13 repelling beads joined by 15 springs

Classical beads a to m move in a plane. Each of the springs ab, am, bc, bm, cd, de, di, ef, fg, fh, gh, ij, jk, jl, kl has the energy r²/2, and each of the 78 pairs of beads adds 1/r³, r being their distance. Springs can cross. Enclose the lowest energy E₀.

Bounds are rounded outwards (lower ones down, upper ones up), the best c down, and energies in other dimensions up. Unless stated otherwise, gaps come from the printed bounds.

For any w > 0, 1/r³ ≥ m(w) − wr²/2 with m = (5/2)(w/3)^(3/5), and equality at w = 3/r⁵. Giving each pair a weight w leaves Σ m(w) plus a quadratic form in the positions, with the matrix Ω = L − L(w), where L is the springs' graph Laplacian and L(w) that of the weights. So Ω ⪰ 0 proves E₀ ≥ Σ m(w).

Equal weights. The degrees are 2, 3, 2, 3, 2, 3, 2, 2, 2, 3, 2, 2, 2, and det(λ − L) = λ(λ − 3)³(λ³ − 6λ² + 8λ − 1)²(λ³ − 9λ² + 23λ − 13). Its lowest nonzero root, 0.1392, must cover the eigenvalue 13w of L(w), so w = 0.0107 (rounded down) and E₀ ≥ 6.62.

Paths. There are 15, 12, 12, 15, 12, 12 pairs at graph distances D = 1, 2, 3, 4, 5, 6. Try w = c/D⁵. By Cauchy–Schwarz a pair's r² is at most D times the sum of r² along a shortest path, so it loads each spring there by c/D⁴, shared equally among such paths. The loads, divided by c, are
cd de di: 1 + 3/16 + 6/81 + 10/256 + 8/625 + 8/1296 = 1.3196
bc ef ij: 1 + 3/16 + 4/81 + 6/256 + 8/625 + 8/1296 = 1.2793
ab bm fg fh jk jl: 1 + 1/16 + 1/81 + 2/256 + 2/625 + 4/1296 = 1.0889
am gh kl: 1
Loads up to 1 keep Ω ⪰ 0, so c ≈ 0.7578. The unrounded c gives m ≈ 1.0950, 0.1369, 0.0406, 0.0171, 0.0088, 0.0051 and E₀ ≥ 18.97. Testing Ω directly allows c = 0.8123, for 19.78.

Free weights. E is convex in the Gram matrix of the beads, so its minimum in 12 dimensions is easy to find, and its unrounded distances give the best w, here rounded down.
pairs | D | r | w | m | r in 2D
ab bm fg fh jk jl | 1 | 1.272 | 0.9 | 1.2140 | 1.27
am gh kl | 1 | 1.238 | 1.03 | 1.3163 | 1.24
bc ef ij | 1 | 1.321 | 0.744 | 1.0830 | 1.32
cd de di | 1 | 1.342 | 0.689 | 1.0342 | 1.34
ac cm eg eh ik il | 2 | 2.510 | 0.03 | 0.1577 | 2.51
bd df dj | 2 | 2.663 | 0.0223 | 0.1320 | 2.66
ce ci ei | 2 | 2.324 | 0.0442 | 0.1990 | 2.32
ad dg dh dk dl dm | 3 | 3.825 | 0.00366 | 0.0446 | 3.83
be bi cf cj ej fi | 3 | 3.531 | 0.00546 | 0.0568 | 3.53
ae ai cg ch ck cl ek el em gi hi im | 4 | 4.636 | 0.0014 | 0.0251 | 4.48–4.79
bf bj fj | 4 | 4.613 | 0.00143 | 0.0254 | 4.61
af aj bg bh bk bl fk fl fm gj hj jm | 5 | 5.637 | 0.000527 | 0.0140 | 5.38–5.89
ag ah ak al gk gl gm hk hl hm km lm | 6 | 6.596 | 0.00024 | 0.0087 | 5.92–7.16
Ω has the diagonal 0.032, 0.418, 0.402, 0.844, 0.402, 0.418, 0.032, 0.032, 0.402, 0.418, 0.032, 0.032, 0.032, and exact elimination finds only the positive pivots 0.03, 0.101, 0.116, 0.250, 0.237, 0.187, 0.001, 0.001, 0.09, 0.02, 0.0008, 0.0002. So E₀ ≥ 20.781. Weights of 14 digits (0.04 s) give 20.7917, and with the best of 150 descents in 2D,
20.7917 ≤ E₀ ≤ 20.7953.

Relative to the upper bound, the gap is 68% with equal weights, 8.8% with paths, 4.9% with the best c and 0.017% with free weights. The relaxed optimum spans 5 dimensions (numerically), with Σx² = 56.1, 56.1, 0.767, 0.767, 0.767 along its principal axes. The trial has Σx² = 57.3, 57.3. Of the gap, from unrounded values, under 0.1% is the quadratic form Ω, and the tangents lose over 99.9%, led by the rows of ag (41.9%), af (29.1%) and ae (28.9%). The best energies found in 1D (35.2150) and in 3D (20.7918) obey the same bound.